Sums of squares for a spin-½ chain with XYY, YYZ and X terms

Each site n ∈ ℤ has a spin ½, with Pauli matrices Xₙ, Yₙ, Zₙ, and

H = Σₙ [XₙYₙ₊₁Yₙ₊₂ + YₙYₙ₊₁Zₙ₊₂ − 0.5 Xₙ].

Bound the ground-state energy per site, e, by writing H as a constant plus squares.

Bounds are rounded outwards (lower ones down, upper ones up), but values after ≈ are rounded to the nearest. Gaps come from the printed numbers, unless stated otherwise.

Term by term, e ≥ −2.5. Anticommuting terms do better, with a term shared among its translates where that helps: ((1/3)Y₁Y₂Z₃ + (1/3)Y₂Y₃Z₄ + (1/3)Y₃Y₄Z₅ − 0.5X₃)² = 7/12 and ((1/3)X₁Y₂Y₃ + (1/3)X₂Y₃Y₄ + (1/3)X₃Y₄Y₅)² = 1/3, so e ≥ −√(7/12) − √(1/3) ≥ −1.342.

A square A†A has a nonnegative mean, and a Pauli string's lies in [−1, 1]. Write ≃ for equality once summed over translates.
A = 2 − X₃ + Y₁Y₂Z₃ + Y₂Y₃Z₄ + Y₃Y₄Z₅ has A†A = 8 − 4X₃ + 4Y₁Y₂Z₃ + 4Y₂Y₃Z₄ + 4Y₃Y₄Z₅ ≃ 8 − 4X₁ + 12Y₁Y₂Z₃.
B = 6 − 2X₃ + Y₂Y₃ + 3X₁Y₂Y₃ + 3X₂Y₃Y₄ + 3X₃Y₄Y₅ has B†B = 68 + 6X₁ − 24X₃ + 12Y₂Y₃ − 12Y₄Y₅ + 36X₁Y₂Y₃ + 36X₂Y₃Y₄ + 36X₃Y₄Y₅ ≃ 68 − 18X₁ + 108X₁Y₂Y₃.
The summand of H is then ≃ (1/12) A†A + (1/108) B†B − 35/27, so e ≥ −35/27 ≈ −1.2963.

Matrix-product states of bond dimension χ give e ≤ −0.950 (χ = 2), −1.020 (χ = 4), −1.072 (χ = 8), −1.081 (χ = 16) and −1.082 (χ = 32). From its unrounded means, the best has ⟨A†A⟩ = 1.288 and ⟨B†B⟩ = 11.54. With their weights these contribute 0.107 + 0.107 = 0.214, which up to rounding is its excess over −35/27. The best product state found has −0.795, which puts the correlation energy at about 0.287. Gaps to −1.082 below are fractions of that.

A semidefinite program finds the best squares built from all strings, of limited length, in a window of sites, with leftover terms of H bounded by their size:

most factors | most sites spanned | window | strings | e ≥ | gap | time
1 | 1 | 4 | 13 | −2.5 | 494% | 0.02 s
1 | 1 | 12 | 37 | −2.5 | 494% | 0.04 s
2 | 2 | 4 | 40 | −1.464 | 133% | 0.05 s
2 | 2 | 10 | 112 | −1.455 | 130% | 0.4 s
2 | 3 | 6 | 100 | −1.304 | 77% | 0.2 s
3 | 3 | 4 | 112 | −1.447 | 127% | 0.2 s
3 | 3 | 6 | 208 | −1.185 | 36% | 3 s
2 | 3 | 10 | 184 | −1.272 | 66% | 2 s

So −1.185 ≤ e ≤ −1.082. The lower bound comes from the row (3, 3, 6), by a separate certificate that is not printed. The row (2, 3, 6) falls from −1.304 to −1.443 when the squares may not use Yₙ anywhere, −1.367 without YₙZₙ₊₁, −1.366 without XₙYₙ₊₁, −1.366 without XₙZₙ₊₁, −1.357 without YₙZₙ₊₂, −1.350 without XₙYₙ₊₂ and −1.312 without Zₙ. Dropping ZₙZₙ₊₂ alone widens its unrounded gap by under 2%. Other strings, which it uses no more than these, were not tested.

uncertified mean | best row's optimum | trial state
XₙYₙ₊₁Yₙ₊₂ | −0.537 | −0.463
YₙYₙ₊₁Zₙ₊₂ | −0.529 | −0.440
Xₙ | 0.238 | 0.358